BC₃²²⁺ as an irregular cluster: a lower bound from the local energy of a combination of Slater functions

An electron moves around these fixed nuclei, with positions (x, y, z) in bohr:
  1: charge 5 at (−0.38, 0.2, 0)
  2: charge 6 at (−0.19, −0.21, 0)
  3: charge 6 at (0.18, −0.15, −0.01)
  4: charge 6 at (0.23, 0.25, 0)
E is the ground-state energy. In atomic units, without the constant repulsion between the nuclei, H = −∇²/2 + V, where V is the sum over the nuclei of −(charge)/(distance from the nucleus). Write Δ for ∇².
A variational calculation with many Gaussians gives E ≈ −60.98 (computed). The task is to prove a lower bound without a basis set.

Terms that are alike share a coefficient, and are written as sums:
  Σ is over all the nuclei
  Σ_A is over nucleus 1
  Σ_K is over the pair (2, 3), 0.37 apart
  Σ_L is over the pair (3, 4), 0.40 apart
  Σ_M is over the pair (1, 2), 0.45 apart
  Σ_N is over the pair (1, 4), 0.61 apart
Inside a sum, a is the electron's distance from the first nucleus and b from the second. So |∇a| = 1 and Δa = 2/a, and c = ∇a·∇b is the cosine of the angle between the directions to the two nuclei. Also r² = x² + y² + z².

For a positive function P, which may have cusps but no kink across a surface, the local energy of φ = P is
  W = Hφ/φ = V − ΔP/(2P).
For any state ψ, integration by parts gives ⟨ψ|H − W|ψ⟩ = ∫|∇ψ − ψ∇φ/φ|²/2 ≥ 0, so E ≥ inf W (Barta's inequality). If P is a linear combination of fixed functions, W ≥ a given bound is one linear constraint on the coefficients for each point, so the best bound comes from linear programs, and needs no integrals. Only a few constraints are active. Adding a multiple of f to P changes W at the rate ((V − W)f − Δf/2)/P. The sum of these rates, weighted by the active constraints' Lagrange multipliers, is the rate at which the best bound starts to change, so it gives the coefficient's sign. The exception is an f that outgrows P far away, as a negative coefficient would then make P negative. Limits are for ε → 0⁺. Where W diverges, the constraint is that its leading coefficient is not negative, and the rates are those of that coefficient. The rates use the printed coefficients. Multipliers and optimized values are only computed. The multipliers add up to 1, apart from those where W diverges, and negligible ones are left out. “Proved” means that P > 0 and W ≥ the bound were verified for all configurations by interval arithmetic on boxes, with 1/r as a coordinate far away, and with each pole bounded through its coefficient. Proved bounds are rounded down, and the gaps and their percentages come from the bounds and E as printed.

Far away, W tends to −k²/2 if P falls off as exp(−kr), so the bound can only approach E if k ≤ √(−2E) ≈ 11.0. Start with equal orbitals on all the nuclei, P = Σ(exp(−9.9a)). At a nucleus, W has a pole with coefficient 9.9/P minus the charge. For one nucleus of each kind:
  nucleus 1: P ≈ 1.015, coefficient 4.754
  nucleus 2: P ≈ 1.038, coefficient 3.538
  nucleus 3: P ≈ 1.044, coefficient 3.483
  nucleus 4: P ≈ 1.023, coefficient 3.677
No pole is negative, and E ≥ −90 is proved, which leaves a gap of 29 to the computed E. W is lowest at (−0.03, 0.04, 0), 0.28 from nucleus 3, which is constraint (1).

Each new term comes from a scan of simple ones, with exponents and constants sized from the variational calculation. Every candidate in turn is added, with all the coefficients roughly optimized, and is set aside if that fails or makes them very large. One of the rest is picked by how close its bound comes to the computed E, with a penalty for a long formula. The other candidates shown are sampled afterwards, favouring those that gain, but leaving out any that beat it or nearly tie. Pairs of the candidates shown are tried too, though some may be skipped. A pair is kept only if it looks clearly better than those tried that include the term picked and have no tiny coefficient. The search also tries dropping a term that it added earlier. These tries are reported only when they are adopted.

Round 1. About 150 candidates are tried for a term βf, including these:
  f = exp(−9.9√(0.1 + r²)), Δf = (98.01r²/(0.1 + r²) + 9.9r²/((0.1 + r²)√(0.1 + r²)) − 29.7/√(0.1 + r²)) exp(−9.9√(0.1 + r²)).
  f = Σ_N(ab exp(−7.5a − 7.5b)), Δf = Σ_N((2a/b + 2b/a − 15a(2 + c) − 15b(2 + c) + 2c + 112.5ab(1 + c)) exp(−7.5a − 7.5b)).
  f = Σ_M((a − b)² exp(−4.95a − 4.95b)), Δf = Σ_M((4(a − b)/a − 9.9(a − b)²/a − 4(a − b)/b − 9.9(a − b)²/b + 4(1 − c) + 49.005(1 + c)(a − b)²) exp(−4.95a − 4.95b)).
  f = exp(−9.9√(0.05 + r²)), Δf = (98.01r²/(0.05 + r²) + 9.9r²/((0.05 + r²)√(0.05 + r²)) − 29.7/√(0.05 + r²)) exp(−9.9√(0.05 + r²)).
With all the coefficients optimized again:
  f | rate at (1) | best β | bound
  exp(−9.9√(0.1 + r²)) | 15 | 15 | −73.3
  Σ_N(ab exp(−7.5a − 7.5b)) | 0.13 | 180 | −85.9
  Σ_M((a − b)² exp(−4.95a − 4.95b)) | −0.29 | −11 | −87.1
  exp(−9.9√(0.05 + r²)) | 47 | 8.7 | −75.3
Keep exp(−9.9√(0.1 + r²)), so that P = Σ(exp(−9.9a)) + β exp(−9.9√(0.1 + r²)).
With β = 15, E ≥ −73.4 is proved, which leaves a gap of 12.
At the optimum, the active constraint is:
  (1) (−0.058, −0.226, −0.005), 0.13 from nucleus 2: multiplier 1

Round 2. About 150 candidates are tried for a term γf, including these:
  f = Σ_M(b exp(−9.9a)), Δf = Σ_M((2/b − 19.8b/a + 98.01b − 19.8c) exp(−9.9a)). It outgrows P far away, so γ ≥ 0.
  f = Σ_N(ab exp(−7.5a − 7.5b)).
  f = Σ_M(exp(−4.95a − 4.95b)/(a + b)), Δf = Σ_M((−9.9/(a(a + b)) − 9.9/(b(a + b)) + 49.005(1 + c)/(a + b) − 2/(a(a + b)²) − 2/(b(a + b)²) + 19.8(1 + c)/(a + b)² + 4(1 + c)/(a + b)³) exp(−4.95a − 4.95b)).
  f = z² exp(−9.9√(0.05 + r²))/(0.05 + r²), Δf = (2/(0.05 + r²) − 69.3z²/((0.05 + r²)√(0.05 + r²)) − 14z²/(0.05 + r²)² + 98.01r²z²/(0.05 + r²)² + 49.5r²z²/((0.05 + r²)²√(0.05 + r²)) + 8r²z²/(0.05 + r²)³) exp(−9.9√(0.05 + r²)).
  f = Σ_A(exp(−9.9a)/(0.5 + a)), Δf = Σ_A((−19.8/(a(0.5 + a)) + 98.01/(0.5 + a) − 2/(a(0.5 + a)²) + 19.8/(0.5 + a)² + 2/(0.5 + a)³) exp(−9.9a)).
  f = Σ_L(exp(−7.92a − 1.98b)), Δf = Σ_L((−15.84/a − 3.96/b + 3.9204(17 + 8c)) exp(−7.92a − 1.98b)).
With all the coefficients optimized again:
  f | rate at (1) | best γ | bound
  Σ_M(b exp(−9.9a)) | −0.052 | no gain (meaning under about 1% of what is left to gain)
  Σ_N(ab exp(−7.5a − 7.5b)) | −0.0045 | −47 | −73.1
  Σ_M(exp(−4.95a − 4.95b)/(a + b)) | −2.5 | no gain
  z² exp(−9.9√(0.05 + r²))/(0.05 + r²) | −0.58 | −4.8 | −70.9
  Σ_A(exp(−9.9a)/(0.5 + a)) | −0.40 | −0.32 | −73.2
  Σ_L(exp(−7.92a − 1.98b)) | −1.8 | −0.11 | −73.1
Keep z² exp(−9.9√(0.05 + r²))/(0.05 + r²), so that P = Σ(exp(−9.9a)) + β exp(−9.9√(0.1 + r²)) + γz² exp(−9.9√(0.05 + r²))/(0.05 + r²).
With γ = −5 and β = 18, E ≥ −71.1 is proved, which leaves a gap of 10.

Round 3. About 150 candidates are tried for a term δf, including these:
  f = exp(−15√(0.05 + r²)), Δf = (225r²/(0.05 + r²) + 15r²/((0.05 + r²)√(0.05 + r²)) − 45/√(0.05 + r²)) exp(−15√(0.05 + r²)).
  f = Σ_M((b² − a²) exp(−30b)), Δf = Σ_M((60a²/b − 180b − 900a² + 120ac + 900b²) exp(−30b)).
  f = Σ_L(exp(−9.9b)/(0.5 + a)), Δf = Σ_L((−19.8/(b(0.5 + a)) + 98.01/(0.5 + a) − 2/(a(0.5 + a)²) + 19.8c/(0.5 + a)² + 2/(0.5 + a)³) exp(−9.9b)).
  f = Σ_K(exp(−4.95a − 4.95b)/(a + b)), Δf = Σ_K((−9.9/(a(a + b)) − 9.9/(b(a + b)) + 49.005(1 + c)/(a + b) − 2/(a(a + b)²) − 2/(b(a + b)²) + 19.8(1 + c)/(a + b)² + 4(1 + c)/(a + b)³) exp(−4.95a − 4.95b)).
  f = Σ_L(b exp(−9.9a)), Δf = Σ_L((2/b − 19.8b/a + 98.01b − 19.8c) exp(−9.9a)). It outgrows P far away, so δ ≥ 0.
  f = y exp(−15√(0.05 + r²)), Δf = (225r²y/(0.05 + r²) + 15r²y/((0.05 + r²)√(0.05 + r²)) − 75y/√(0.05 + r²)) exp(−15√(0.05 + r²)).
  f = x² exp(−15√(0.05 + r²)), Δf = (2 + 225r²x²/(0.05 + r²) + 15r²x²/((0.05 + r²)√(0.05 + r²)) − 105x²/√(0.05 + r²)) exp(−15√(0.05 + r²)).
With all the coefficients optimized again:
  f | best δ | bound
  exp(−15√(0.05 + r²)) | −10 | −69.3
  Σ_M((b² − a²) exp(−30b)) | 0.42 | −70.5
  Σ_L(exp(−9.9b)/(0.5 + a)) | no gain
  Σ_K(exp(−4.95a − 4.95b)/(a + b)) | 0.013 | −70.6
  Σ_L(b exp(−9.9a)) | no gain
  y exp(−15√(0.05 + r²)) | −12 | −70.6
  x² exp(−15√(0.05 + r²)) | no gain
Keep exp(−15√(0.05 + r²)), so that P = Σ(exp(−9.9a)) + β exp(−9.9√(0.1 + r²)) + γz² exp(−9.9√(0.05 + r²))/(0.05 + r²) + δ exp(−15√(0.05 + r²)).
With δ = −10, γ = −4 and β = 21, E ≥ −69.6 is proved, which leaves a gap of 8.6.

So far, P = Σ(exp(−9.9a)) + 21 exp(−9.9√(0.1 + r²)) − 4z² exp(−9.9√(0.05 + r²))/(0.05 + r²) − 10 exp(−15√(0.05 + r²))
gives E ≥ −69.6. The gap is 14% of the binding energy, −E.

The search went further, and tried other values of k. Those steps are left out, as each gained little or was not proved, but they did lead to a better bound. The best one proved is E ≥ −68.4, which leaves a gap of 7.4, and comes from
  P = Σ(exp(−10a)) + 22.6 exp(−10√(0.1 + r²)) − 1.6z² exp(−10√(0.05 + r²))/(0.05 + r²) − 12.6 exp(−15√(0.05 + r²)) − 12z² exp(−10√(0.1 + r²))/(0.1 + r²).